Kambe's coupling scheme for a Heisenberg magnet on the complete graph of five sites

Site i has spin sᵢ and spin vector Sᵢ (ħ = 1). Find the lowest eigenvalue E₀, and the fields h at which the magnetization jumps when −hΣᵢ Sᵢᶻ is added, for
  (a) H = 5S₁·S₂ + 5S₁·S₃ + 3S₁·S₄ + 3S₁·S₅ + S₂·S₃ + 3S₂·S₄ + 3S₂·S₅ + 3S₃·S₄ + 3S₃·S₅ + 3S₄·S₅, with all spins 1/2
  (b) H = 4S₁·S₂ + 4S₁·S₃ + 3S₁·S₄ + 3S₁·S₅ + 6S₂·S₃ + 3S₂·S₄ + 3S₂·S₅ + 3S₃·S₄ + 3S₃·S₅ + 3S₄·S₅, with all spins 1/2
  (c) H = 4S₁·S₂ + 4S₁·S₃ + 2S₁·S₄ + 2S₁·S₅ + S₂·S₃ + 2S₂·S₄ + 2S₂·S₅ + 2S₃·S₄ + 2S₃·S₅ − S₄·S₅, with all spins 1/2
  (d) H = 6S₁·S₂ + 6S₁·S₃ + S₁·S₄ + S₁·S₅ + 5S₂·S₃ + S₂·S₄ + S₂·S₅ + S₃·S₄ + S₃·S₅ + 6S₄·S₅, with all spins 1/2

(a) Let A = S₂ + S₃, B = S₁ + A, C = S₄ + S₅, S = B + C. Then
  H = S₂·S₃ + 5S₁·A + 3S₄·S₅ + 3B·C = −2A² + B² + (3/2)S² − 39/8.
These squares commute, a group of spin p has the square p(p + 1), and only the triangle rule ties their spins. For each spin of each group, keep the least sum of the terms within it, with the spins of its two parts that reach it:
  For A, spin 0 gives 0; 1 gives −4
  For B, spin 1/2 from (1/2, 1) gives −4 + 3/4 = −13/4; 3/2 from (1/2, 1) gives −4 + 15/4 = −1/4
  For C, spin 0 gives 0; 1 gives 0
  For S, spin 1/2 from (1/2, 0) gives −13/4 + 9/8 = −17/8; 3/2 from (1/2, 1) gives −13/4 + 45/8 = 19/8; 5/2 from (3/2, 1) gives −1/4 + 105/8 = 103/8

So E₀ = −17/8 − 39/8 = −7, at total spin 1/2. Every square is at its own optimum. The slopes of the lower convex hull of the last line are the fields: the magnetization jumps to 3/2 at h = 9/2 and to 5/2 at h = 21/2.

(b) With the same groups,
  H = 6S₂·S₃ + 4S₁·A + 3S₄·S₅ + 3B·C = A² + (1/2)B² + (3/2)S² − 33/4.
The least partial sums are
  For A, spin 0 gives 0; 1 gives 2
  For B, spin 1/2 from (1/2, 0) gives 3/8; 3/2 from (1/2, 1) gives 2 + 15/8 = 31/8
  For C, spin 0 gives 0; 1 gives 0
  For S, spin 1/2 from (1/2, 0) gives 3/8 + 9/8 = 3/2; 3/2 from (1/2, 1) gives 3/8 + 45/8 = 6; 5/2 from (3/2, 1) gives 31/8 + 105/8 = 17

So E₀ = 3/2 − 33/4 = −27/4, at total spin 1/2. Every square is at its own optimum. The magnetization jumps to 3/2 at h = 9/2 and to 5/2 at h = 11.

(c) With the same groups,
  H = S₂·S₃ + 4S₁·A − S₄·S₅ + 2B·C = −(3/2)A² + B² − (3/2)C² + S² − 3/2.
The least partial sums are
  For A, spin 0 gives 0; 1 gives −3
  For B, spin 1/2 from (1/2, 1) gives −3 + 3/4 = −9/4; 3/2 from (1/2, 1) gives −3 + 15/4 = 3/4
  For C, spin 0 gives 0; 1 gives −3
  For S, spin 1/2 from (1/2, 1) gives −9/4 − 3 + 3/4 = −9/2; 3/2 from (1/2, 1) gives −9/4 − 3 + 15/4 = −3/2; 5/2 from (3/2, 1) gives 3/4 − 3 + 35/4 = 13/2

So E₀ = −9/2 − 3/2 = −6, at total spin 1/2. Every square is at its own optimum. The magnetization jumps to 3/2 at h = 3 and to 5/2 at h = 8.

(d) With the same groups,
  H = 5S₂·S₃ + 6S₁·A + 6S₄·S₅ + B·C = −(1/2)A² + (5/2)B² + (5/2)C² + (1/2)S² − 21/2.
The least partial sums are
  For A, spin 0 gives 0; 1 gives −1
  For B, spin 1/2 from (1/2, 1) gives −1 + 15/8 = 7/8; 3/2 from (1/2, 1) gives −1 + 75/8 = 67/8
  For C, spin 0 gives 0; 1 gives 5
  For S, spin 1/2 from (1/2, 0) gives 7/8 + 3/8 = 5/4; 3/2 from (1/2, 1) gives 7/8 + 5 + 15/8 = 31/4; 5/2 from (3/2, 1) gives 67/8 + 5 + 35/8 = 71/4

So E₀ = 5/4 − 21/2 = −37/4, at total spin 1/2. Every square is at its own optimum. The magnetization jumps to 3/2 at h = 13/2 and to 5/2 at h = 10.